Quenched free energy of a disordered three-leg Ising ladder

Ising spins ± sit on an infinite three-leg ladder. A step adds a row of three, with weight x for each equal pair along a leg, u if its first two spins are equal and v if its last two are. Steps are independently of type A with (u, v) = (3, 1) or B with (u, v) = (1, 3), with probabilities 3/4 and 1/4, and x = 4 throughout. Bound γ = lim ⟨ln Z⟩/N = −βf per step.

Bounds are rounded outwards (lower ones down, upper ones up), as are the least and greatest ratios below. Gaps come from the printed numbers.

The state is the last row up to reversal of all spins, +++, ++−, +−− or +−+. From the old state (row) to the new (column), the transfer matrices are A = [195 60 20 20; 60 195 20 20; 60 60 65 20; 60 60 20 65] and B = [195 20 60 20; 60 65 60 20; 60 20 195 20; 60 20 60 65].

By Jensen, averaging Z itself bounds γ from above: (3/4)A + (1/4)B = [390 100 60 40; 120 325 60 40; 120 100 195 40; 120 100 60 130]/2 has top eigenvalue 269.8357, so γ ≤ 5.5979. Multiplying each type's matrix by some c > 0 only adds ⟨ln c⟩ to γ, but can improve this annealed bound (Morita). Annealing shifts the types' frequencies to 0.769 and 0.231, and c = (9, 10) counters that. It gives [7215 1820 1140 740; 2220 5915 1140 740; 2220 1820 3705 740; 2220 1820 1140 2405]/4, with eigenvalue 2491.1666, and subtracting (3/4) ln 9 + (1/4) ln 10 leaves γ ≤ 5.5970. Such weights on runs of 2, 3 and 4 steps give 5.596601, 5.5965687 and 5.5965651. From below, ln Z is convex in the entries' logarithms, so each entry may be replaced by its geometric mean: [195 45.5901 26.3215 20; 60 148.168 26.3215 20; 60 45.5901 85.5448 20; 60 45.5901 26.3215 65] has eigenvalue 259.0786, and γ ≥ 5.5571.

End the product of matrices with the column e = (3, 3, 2, 2), which doesn't change γ. A step M after the k steps W multiplies Z by a weighted mean of the ratios of WMe's components to We's, whatever came earlier. So the mean logarithms of the least and greatest ratio bound γ.
k = 0: Ae = (845, 845, 530, 530): 265 to 845/3; Be = (805, 535, 670, 490): 535/3 to 335. So (3/4) ln 265 + (1/4) ln(535/3) ≤ γ ≤ (3/4) ln(845/3) + (1/4) ln 335, or 5.480 ≤ γ ≤ 5.685.
k = 1: AAe = (236675, 236675, 146450, 146450): 276.320 to 280.089; ABe = (212275, 175825, 133750, 125650): 2705/13 to 252.359; BAe = (224075, 148025, 181550, 133850): 270.970 to 278.355; BBe = (217675, 133075, 199450, 131050): 248.738 to 297.687. The unrounded ratios give (9/16) ln(14645/53) + (3/16) ln(2705/13) + (3/16) ln(18155/67) + (1/16) ln(26615/107) ≤ γ ≤ (9/16) ln(47335/169) + (3/16) ln(13375/53) + (3/16) ln(44815/161) + (1/16) ln(19945/67), or 5.558 ≤ γ ≤ 5.619.
k = 2: AAAe = (66210125, 66210125, 40849250, 40849250): 278.929 to 279.752; AABe = (57131125, 52210375, 34492750, 34128250): 220.599 to 241.391; ABAe = (58884125, 48617375, 36803750, 34657250): 275.168 to 277.396; ABBe = (57041125, 45620125, 36630250, 33552250): 259.463 to 273.872; BAAe = (62601125, 41300375, 50420750, 37240250): 277.723 to 279.376; BABe = (55448125, 34703125, 44847250, 32445250): 234.440 to 247.454; BBAe = (60225125, 36636125, 54484250, 35998250): 273.172 to 276.675; BBBe = (59696125, 36298375, 57235750, 36207250): 272.766 to 286.968. The unrounded ratios give 5.582 ≤ γ ≤ 5.605.

Gaps are relative to the plain annealed bound's excess over the last row's midpoint, 0.0013.
k | sequences | γ ≥ | γ ≤ | gap | time
2 | 8 | 5.582 | 5.605 | 1769% | <0.01 s
3 | 16 | 5.5911 | 5.6000 | 685% | <0.01 s
4 | 32 | 5.5943 | 5.5981 | 292% | <0.01 s
5 | 64 | 5.5956 | 5.5973 | 131% | <0.01 s
6 | 128 | 5.59616 | 5.59685 | 53% | <0.01 s
7 | 256 | 5.59638 | 5.59669 | 24% | <0.01 s
8 | 512 | 5.59648 | 5.59662 | 11% | <0.01 s
10 | 2,048 | 5.596549 | 5.596576 | 2.1% | 0.02 s
12 | 8,192 | 5.5965615 | 5.5965667 | 0.40% | 0.06 s
14 | 32,768 | 5.5965639 | 5.5965650 | 0.085% | 0.2 s
16 | 131,072 | 5.59656438 | 5.59656458 | 0.015% | 0.9 s

The periodic chain AABA grows at 5.5852 per step, below γ. Long pure stretches, with eigenvalues 170 + 5√481 and 170 + 5√481, give 5.6336, above γ.